Temple and Schur bounds for Cu₄ as a cubane

All 4 sites are Cu²⁺ (s = 1/2). H = Σ J Sᵢ·Sⱼ over 6 bonds (model values, cm⁻¹):
J = 100 on 2–3, 3–4
J = 80 on 1–4
J = 70 on 1–2
J = 40 on 1–3, 2–4
Bound E(S), the lowest energy of total spin S, and find the ground state's spin.

Bounds are rounded outwards (lower ones down, upper ones up), and the squared elements w and the terms of Schur's sum are rounded up. Errors and differences come from the printed numbers.

With S(…) summing spins, H is H₀ = 40 S₂·S₄ + 100 S(2,4)·S₃ + 70 S₁·S(2,3,4) plus V = −30 S₁·S₃ + 10 S₁·S₄. If S(2,4) and S(2,3,4) have spins a and b, H₀ has Kambe's levels ε = −30 a(a+1) + 15 b(b+1) + 35 S(S+1) − 93.75. Piece by piece,
  −30 S₁·S₃ ≥ −30×(1/2)×(1/2) = −7.5
  10 S₁·S₄ ≥ −10×(1/2)×(1/2 + 1) = −7.5
So V ≥ −7.5 − 7.5 = −15.

By Weyl, a sector's nth level is at least its nth ε − 15; ρ is this bound for n = 2. Its first Kambe state has ⟨H⟩ = η ≥ E, where each bond of V adds J × projection factors × the dot product of the groups it joins. V's squared elements w to other states follow from 6j symbols, and only nonzero ones are listed. Temple gives E ≥ η − Σw/(ρ − η) if η < ρ. The Schur complement gives E ≥ L if L < ρ and Σ w/(ε − 15 − L) ≤ η − L.

S = 1, 3 multiplets: (a, b) = (1, 1/2) at ε = −72.5, (1, 3/2) at −27.5, (0, 1/2) at −12.5.
  η = −72.5 − 30×(−1/3)×(1/4) + 10×(2/3)×(1/4) = −205/3, between −68.334 and −68.333, and ρ = −42.5.
  To (1, 3/2) at −27.5: w = (−2×30 − 10)²×1/18 < 272.3
  To (0, 1/2) at −12.5: w = 10²×1/48 < 2.084
  Temple: E ≥ −68.334 − 274.384/25.833 ≥ −78.96.
  Schur: L = −76.41 works, as 272.3/33.91 + 2.084/48.91 ≤ 8.031 + 0.043 = 8.074 ≤ 8.076.

S = 0, 2 multiplets: (a, b) = (1, 1/2) at ε = −142.5, (0, 1/2) at −82.5.
  η = −142.5 − 30×(−1/3)×(−3/4) + 10×(2/3)×(−3/4) = −155, and ρ = −97.5.
  To (0, 1/2) at −82.5: w = 10²×3/16 = 18.75
  Temple: E ≥ −155 − 18.75/57.5 ≥ −155.33.
  Schur: L = −155.33 works, as 18.75/57.83 ≤ 0.325 ≤ 0.33.

Diagonalization certifies −73.481 ≤ E(1) ≤ −73.480. Errors from that upper end, relative to η − E ≈ −68.333 + 73.48 = 5.147, with Schur and Ritz keeping the lowest Kambe states exactly:
  Weyl: ≥ −87.5 (272%)
  Temple: ≥ −78.96 (106%)
  1 state: ≥ −76.41 (57%), ≤ −68.333 (100%)
  2 states: ≥ −73.502 (0.43%), ≤ −73.35 (2.5%)
Second-order perturbation theory, −68.333 − 272.3/45 − 2.084/60 ≈ −74.42, is too low by 18% of η − E.

For other spins Weyl gives E(2) ≥ 97.5 from (1, 3/2). So S = 0 is lowest, by between −73.481 + 155 = 81.519 and −73.48 + 155.33 = 81.85 cm⁻¹.